An infinite buckled honeycomb sheet of BAs, with a cell of 6.2 bohr and model ions

The sheet has two axes of 6.2 bohr at 120°, and each cell holds B at (1/3, 2/3, 0.6) and As at (2/3, 1/3, −0.6), given as two fractions of those axes and a height z in bohr. The atoms are clamped model ions, with Z = 3, r_c = 0.9 for B, and Z = 5, r_c = 0.9 for As. They repel as point charges, and attract an electron by −Z[erf(2r/r_c + 2) + erf(2r/r_c − 2)]/2r. Electrons, N = 8 per cell, move in all of three-dimensional space with kinetic energy p²/2 and repulsion 1/r (atomic units). Bound the ground-state energy per cell, e, in the limit of large periodic supercells. Then do the same for a second geometry (checkerboard sheet), with N = 8. That sheet has two perpendicular axes of 5.5 bohr, and each cell holds B at (0, 0, 0) and As at (1/2, 1/2, 0), given as two fractions of those axes and a height z in bohr.

Bounds are rounded outwards (lower ones down, upper ones up). Gaps, percentages and bounds on energy differences come from the printed numbers.

From below. Replace the repulsion by erf(r/s)/r with s = 1.6, which is smaller and has a positive Fourier transform. Its energy then lies above its tangent at any reference charge (Onsager). Neutralize each ion by Gaussian clouds ∝ exp(−r²/w²), with the charges B 3 (w = 2); As 5 (w = 1.8). The electrons become independent, and a cloud of charge q adds q erf(r/√(w² + s²))/r to its ion's potential, which makes it short-ranged:

r | 0.5 | 1 | 2 | 3 | 4
B | 0.68 | −0.61 | −0.40 | −0.098 | −0.020
As | 1.3 | −0.90 | −0.60 | −0.13 | −0.024

The constants per cell are −N/(s√π) = −2.821 for the electrons' self-energy, −6.254 for the clouds', and 1.129 from the leftover repulsions Σqq′ erfc(d/√(w² + w′² + s²))/d between sites at distance d. They come from these pairs, at unrounded d:

pair | d | number per cell | energy
B–As | 3.775 | 3 | 1.050
B–B | 6.200 | 3 | 0.030
As–As | 6.200 | 3 | 0.043
B–As | 7.259 | 3 | 0.006
others | – | – | 0.0002

Neumann walls can only lower the levels, so cut space at a centred slab of thickness 12. Outside it the potential exceeds −0.0018, so nothing there lies below the Fermi level, −0.0851. Each screened ion's potential is negative from the walls on, so adding its mirror images lowers the potential inside and makes it periodic. Those bands are certified with 1041 cosine and plane waves, where a Schur complement for the others costs 0.0022, and on 121 k-points, where concavity in k costs 0.015. With both allowances they sum to at least −2.485, and the occupied ones, with all but the farthest waves' part of that complement, are:

band | near k = 0 | sampled range | electrons | energy
1 | −0.644 | −0.644 to −0.517 | 2 | −1.146
2 | −0.225 | −0.409 to −0.216 | 2 | −0.665
3 | −0.085 | −0.283 to −0.085 | 2 | −0.401
4 | −0.085 | −0.164 to −0.085 | 2 | −0.257
The energies total −2.469. Concavity, the farthest waves and rounding take off another 0.016.

From above. Take Bloch orbitals that vanish on the walls (968 waves, periodic parts frozen around each of 36 k-points). Confining the electric field to the slab can only raise its energy (Thomson), which bounds the electrostatics by an Ewald sum over mirror images, whose cores only repel. The freezing damps exchange at separation r by no more than a factor 1 − (r/17)², and what lies beyond is negative and dropped.

trial state | kinetic | ions and Hartree ≤ | exchange ≤ | e ≤ | time
unpolarized | 3.497 | −9.450 | −2.241 | −8.19 | 7 s

The lower bound depends on the clouds as follows, each with its own s. The sums list the three constants in the order above, and gaps are relative to the trial state's exchange energy.

clouds | s | constants + bands | e ≥ | gap to −8.19, over 2.241 | time
points (w = 0) | 2.3 | −1.962 − 8.340 + 0.244 − 1.615 | −11.68 | 156% | 3 s
B 3 (w = 2); As 5 (w = 1.8) | 1.6 | −2.821 − 6.254 + 1.129 − 2.485 | −10.44 | 100% | 3 s

At fixed clouds, s trades two losses, measured here in the best trial state: the dropped repulsion erfc(r/s)/r, mirror images included, and the energy of the density's fluctuations about its mean.

s | dropped repulsion | fluctuations | constants + bands | e ≥
0.72 | 0.191 | 4.19 | −6.269 − 7.071 + 0.683 − 0.564 | −13.23
1.1 | 0.459 | 2.20 | −4.103 − 6.759 + 0.828 − 1.042 | −11.08
1.6 | 1.00 | 1.15 | −2.821 − 6.254 + 1.129 − 2.485 | −10.44
2 | 1.58 | 0.760 | −2.257 − 5.823 + 1.472 − 4.074 | −10.69
2.4 | 2.28 | 0.534 | −1.881 − 5.400 + 1.908 − 5.876 | −11.25

The walls can also be moved in. The spreads are the electrons' uncertified rms z.

slab | potential outside ≥ | e ≥ (Neumann) | spread | e ≤ (Dirichlet) | spread
8 | −0.077 | −10.51 | 1.45 | −8.08 | 1.35
10 | −0.013 | −10.45 | 1.44 | −8.17 | 1.43
12 | −0.0018 | −10.44 | 1.43 | −8.19 | 1.47

So −10.44 ≤ e ≤ −8.19, a gap of 0.281 per electron. Per cell it is 100% of the trial exchange energy and 27% of the upper bound's size. Narrowing the slab to 8 costs 0.07 below and 0.11 above. At s = 1.6 the two losses make up 44.4% and 51.1% of the gap, and the band sum's allowances 0.8%, which leaves 3.7% for the rest.

The second sheet. With s = 1.5 and the clouds B 3 (w = 2); As 5 (w = 1.8), the pair terms include 1.145 from 4 B–As at 3.889, 0.049 from 2 B–B at 5.500, 0.077 from 2 As–As at 5.500, 0.001 from 2 B–B at 7.778 and 0.001 from 2 As–As at 7.778. In a slab of 11, the floor outside is −0.0019 and the bands fill to −0.0364:

band | parity | near k = 0 | sampled range | electrons | energy
1 | even in z | −0.657 | −0.657 to −0.411 | 2 | −1.123
2 | even in z | −0.096 | −0.455 to −0.096 | 2 | −0.652
3 | even in z | −0.094 | −0.329 to 0.019 | 1.74 | −0.280
4 | even in z | 0.023 | −0.254 to 0.128 | 0.48 | −0.062
5 | odd in z | −0.208 | −0.208 to 0.012 | 1.78 | −0.226
The energies total −2.343. Concavity, the farthest waves and rounding take off another 0.022.

trial state | kinetic | ions and Hartree ≤ | exchange ≤ | e ≤ | time
unpolarized | 3.634 | −9.485 | −2.248 | −8.09 | 7 s

clouds | s | constants + bands | e ≥ | gap to −8.09, over 2.248 | time
points (w = 0) | 2.3 | −1.962 − 8.340 + 0.268 − 1.793 | −11.83 | 166% | 0.7 s
B 3 (w = 2); As 5 (w = 1.8) | 1.5 | −3.009 − 6.360 + 1.274 − 2.365 | −10.46 | 105% | 0.8 s

s | dropped repulsion | fluctuations | constants + bands | e ≥
0.68 | 0.181 | 4.54 | −6.638 − 7.099 + 0.787 − 0.601 | −13.56
1 | 0.406 | 2.57 | −4.514 − 6.850 + 0.927 − 0.996 | −11.44
1.5 | 0.966 | 1.31 | −3.009 − 6.360 + 1.274 − 2.365 | −10.46
1.9 | 1.59 | 0.854 | −2.376 − 5.931 + 1.678 − 4.056 | −10.69
2.2 | 2.16 | 0.651 | −2.052 − 5.609 + 2.056 − 5.514 | −11.12

slab | potential outside ≥ | e ≥ (Neumann) | spread | e ≤ (Dirichlet) | spread
7 | −0.093 | −10.59 | some at the floor | −7.92 | 1.21
9 | −0.015 | −10.48 | 1.37 | −8.07 | 1.31
11 | −0.0019 | −10.46 | 1.35 | −8.09 | 1.35

So −10.46 ≤ e ≤ −8.09, a gap of 0.296 per electron. Per formula unit, the second energy minus the first lies between −2.27 and 2.35, though the upper bounds alone differ by 0.10.